Stretching zero-point energy of dichlorofluoromethane

Consider the 4 bonds of dichlorofluoromethane (SMILES FC(Cl)Cl), leaving out all other motion: 1 and 2 are C–Cl (1.783 Å, a = 1.74 Å⁻¹); 3 is C–F (1.340 Å, a = 2.15 Å⁻¹); 4 is C–H (1.097 Å, a = 1.97 Å⁻¹). With Δrᵢ a bond's extension and aᵢ its Morse parameter, let xᵢ = aᵢΔrᵢ ∈ ℝ, pᵢ = −i∂/∂xᵢ and yᵢ = 1 − exp(−xᵢ). Wilson's kinetic matrix and B3LYP/def2-SVP force constants, rounded and without couplings under 0.4%, give symmetric matrices g and f. In cm⁻¹, H = p·gp + y·fy, with

p·gp = 5.71(p₁² + p₂²) + 10.6p₃² + 70.4p₄² − 3.1p₁p₂ − 3.5(p₁p₃ + p₂p₃) − 3(p₁p₄ + p₂p₄) − 4.1p₃p₄,
y·fy = 26100(y₁² + y₂²) + 34500y₃² + 35200y₄² + 7700y₁y₂ + 8500(y₁y₃ + y₂y₃) + 1000(y₁y₄ + y₂y₄) + 2300y₃y₄.

Bound its lowest eigenvalue E. All claims are about this model, not about experiment.

Bounds, including any figure marked "at least", are rounded outwards (lower ones down, upper ones up); within lower bounds, ε and d·η/2 are rounded up, and the bonds' energies down, while the full N is shrunk slightly. The percentages below come from the printed numbers.

Uncoupled, each bond would be a Morse oscillator with energy √(gᵢᵢfᵢᵢ) − gᵢᵢ/4, in all 2·384.618 + 602.081 + 1556.592 = 2927.909. Since |2gᵢⱼpᵢpⱼ| ≤ ε(gᵢᵢpᵢ² + gⱼⱼpⱼ²) for ε = |gᵢⱼ|/√(gᵢᵢgⱼⱼ), and likewise for f, paying for the cross terms leaves the shares (0.428, 0.428, 0.474, 0.774) of the gᵢᵢ and (0.693, 0.693, 0.682, 0.932) of the fᵢᵢ. So E ≥ 2·209.63 + 342.57 + 1323.39 = 2085.22, and with one quantum in bond 1 the next level is at least 2500.82.

Completing a square with any vector field F(x) gives p·gp ≥ div F − F·g⁻¹F. Take F = N(y − η) for a matrix N with diagonal d, so that div F = Σdᵢ(1 − yᵢ), and put η = f⁻¹d/2. What remains is a quadratic form, and

E ≥ tr N − d·η/2 whenever f − Nᵀg⁻¹N ⪰ 0.

For N = diag(273.5, 273.5, 481.6, 1468.4) that matrix has the pivots 10200, 9930, 7520, 4.67, and E ≥ 2497 − 17.37. The choice N = √(gf) makes the matrix vanish. Its trace is half the sum of the harmonic frequencies 645.5, 803.8, 1186.0, 3146.5, which before their rounding is at least 2890.90. It has d = (364.32, 364.32, 589.49, 1572.78) and η = (0.00477, 0.00477, 0.00663, 0.0220), whose unrounded values give d·η/2 ≤ 20.99. A rounded version that passes the test exactly is N = [364.31, −37.6, −48.53, −28.5; −37.6, 364.31, −48.53, −28.5; −9.46, −9.46, 589.49, −28.79; −9.71, −9.71, −1.6, 1572.77], which gives 2869.89.

From above, take the product of exp(−bᵢ(1 − mᵢ)xᵢ + bᵢyᵢ), with b = (67.61, 67.61, 57.05, 22.36) and means ⟨y⟩ = m = (0.00512, 0.00512, 0.00677, 0.022). Its energy is 1454.15 (kinetic) + 1454.18 (variances) + 21.35 (m·fm). Ritz's method multiplies it by polynomials in y. Each distance below is to the best opposite bound, 2869.91 or 2870.12, relative to the anharmonic correction 20.99.

method | bound | distance | time
N diagonal | ≥ 2479.63 | 1860% | 30 ms
N full (16 entries) | ≥ 2869.91 | 1.0% | 7 ms
degree 0 (1 function) | ≤ 2929.7 | 285% | 30 ms
degree 2 (15 functions) | ≤ 2874.7 | 23% | 30 ms
degree 4 (70 functions) | ≤ 2870.50 | 2.8% | 30 ms
degree 6 (210 functions) | ≤ 2870.15 | 1.1% | 50 ms
degree 8 (495 functions) | ≤ 2870.12 | 1.0% | 40 ms

Temple's inequality cannot start, since 2500.82 is 369 below the trial energy. So 2869.91 ≤ E ≤ 2870.12 for dichlorofluoromethane, and the uncoupled value is too high by at least 57.

Forcing some entries of N to zero, and maximizing its trace again, shows what the 4 kinds of pair with the largest |NᵢⱼNⱼᵢ| are worth; the loss is the fall in the lower bound. Couplings are relative to the geometric mean of the diagonal, and the correlation of the y's is the Ritz state's.

pairs | bonds | in g | in f | correlation | loss
(1,2) | C–Cl, C–Cl | −0.271 | 0.148 | −0.211 | 68
(1,3) (2,3) | C–Cl, C–F | −0.225 | 0.142 | −0.173 | 97
(1,4) (2,4) | C–Cl, C–H | −0.075 | 0.016 | −0.034 | 67
(3,4) | C–F, C–H | −0.075 | 0.033 | −0.047 | 30

For other masses, recalculate the full N, and the Ritz value at degree 8 with b and m adapted to the new g. A deuteron on bond 4 makes g₄₄ = 37.97 and 2455.69 ≤ E ≤ 2455.91.

Gaps and ratios use the printed bounds unless stated. Intermediate decimals and uncertified values are each rounded from full precision. The final lower bound is that of the full N, kept to eight decimals. The rounded N that is printed proves less.